Particular solutions in a convex pentagon

The vertices are A(0, 0), B(3, 0), C(2, 2), D(1, 3) and E(0, 1), anticlockwise. Enclose the lowest eigenvalues of the continuum −∇² with hard walls.

Bounds are rounded outwards (lower ones down, upper ones up), and the relative error ε is rounded up.

In polar coordinates about a corner, with θ = 0 on the next side and continuous across the polygon, write [ν] = J_ν(1.96r) sin νθ. If ν is a multiple of 180°/angle, this vanishes on both adjacent sides. The sum u of the terms below solves −∇²u = 1.96²u exactly, and is fitted to be small on the walls. Every fit starts from an accurate finite-element estimate of the level.

corner | angle | terms | r, θ at (1.2, 1) | value there
A | 90° | −0.76[2] | 1.562, 39.8° | −0.3637
B | 63.43° | 1.55[2.838] | 2.059, 34.4° | 0.6781
C | 161.57° | 0.15[1.114] + 0.25[2.228] − 0.01[3.342] | 1.281, 96.3° | 0.0184
D | 71.57° | −0.97[2.515] | 2.010, 32.3° | −0.4279
E | 153.43° | 1.56[1.173] − 1.09[2.346] − 1.27[3.519] | 1.200, 90.0° | 1.1002

side | u at its midpoint, corner by corner | proved bound on its size along the side
AB | −0.1062 + 0.0538 + 0.0434 = −0.0090 | 0.018
BC | 0.025 − 0.093 + 0.085 = 0.017 | 0.030
CD | 0.119 + 0.048 − 0.157 = 0.010 | 0.029
DE | −0.1266 − 0.0414 + 0.1570 = −0.0110 | 0.020
EA | 0.047 − 0.040 − 0.033 = −0.026 | 0.027

On the disc of radius 1 about (1.2, 1), the angular mean of u is 1.005 J₀(1.96r), whose square integrates to 1.005²π×1²(J₀² + J₁²), with J₀ = 0.247 and J₁ = 0.579 at the rim. So ‖u‖ ≥ 1.12. Then ε = (wall maximum)√area/‖u‖ ≤ 0.030√5.5/1.12 ≤ 0.063, and Moler–Payne puts a level between 1.96²/(1 ± ε), in [3.61, 4.10]. It is λ₁, since finite elements prove λ₂ ≥ 8.86. Longer sums, with the wavenumber refitted, give:

terms | relative error ε | lower | upper | time
16 | 0.018 | 3.77 | 3.92 | 0.1 s
24 | 0.00066 | 3.8447 | 3.8498 | 0.1 s
32 | 3.6×10⁻⁵ | 3.84711 | 3.84740 | 0.2 s
40 | 2.8×10⁻⁶ | 3.847244 | 3.847266 | 0.2 s
48 | 3.4×10⁻⁷ | 3.8472535 | 3.8472562 | 0.2 s

With one corner left out and all 32 terms placed at the others, ε is 0.020 without E (ν = 1.173), 0.019 without C (ν = 1.114), 0.00039 without D (ν = 2.515), 0.00024 without A (ν = 2) and 0.00019 without B (ν = 2.838).

Higher levels are enclosed in the same way, and numbered by finite-element bounds on their neighbours.

level | the one before ≤ | the next ≥ | ε, 48 terms | enclosure
2 | 3.85 | 9.38 | 6.1×10⁻⁷ | 8.945029 to 8.945041
3 | 8.95 | 15.6 | 1.6×10⁻⁶ | 9.471659 to 9.471690
4 | 9.48 | 16.6 | 1.2×10⁻⁶ | 15.918569 to 15.918608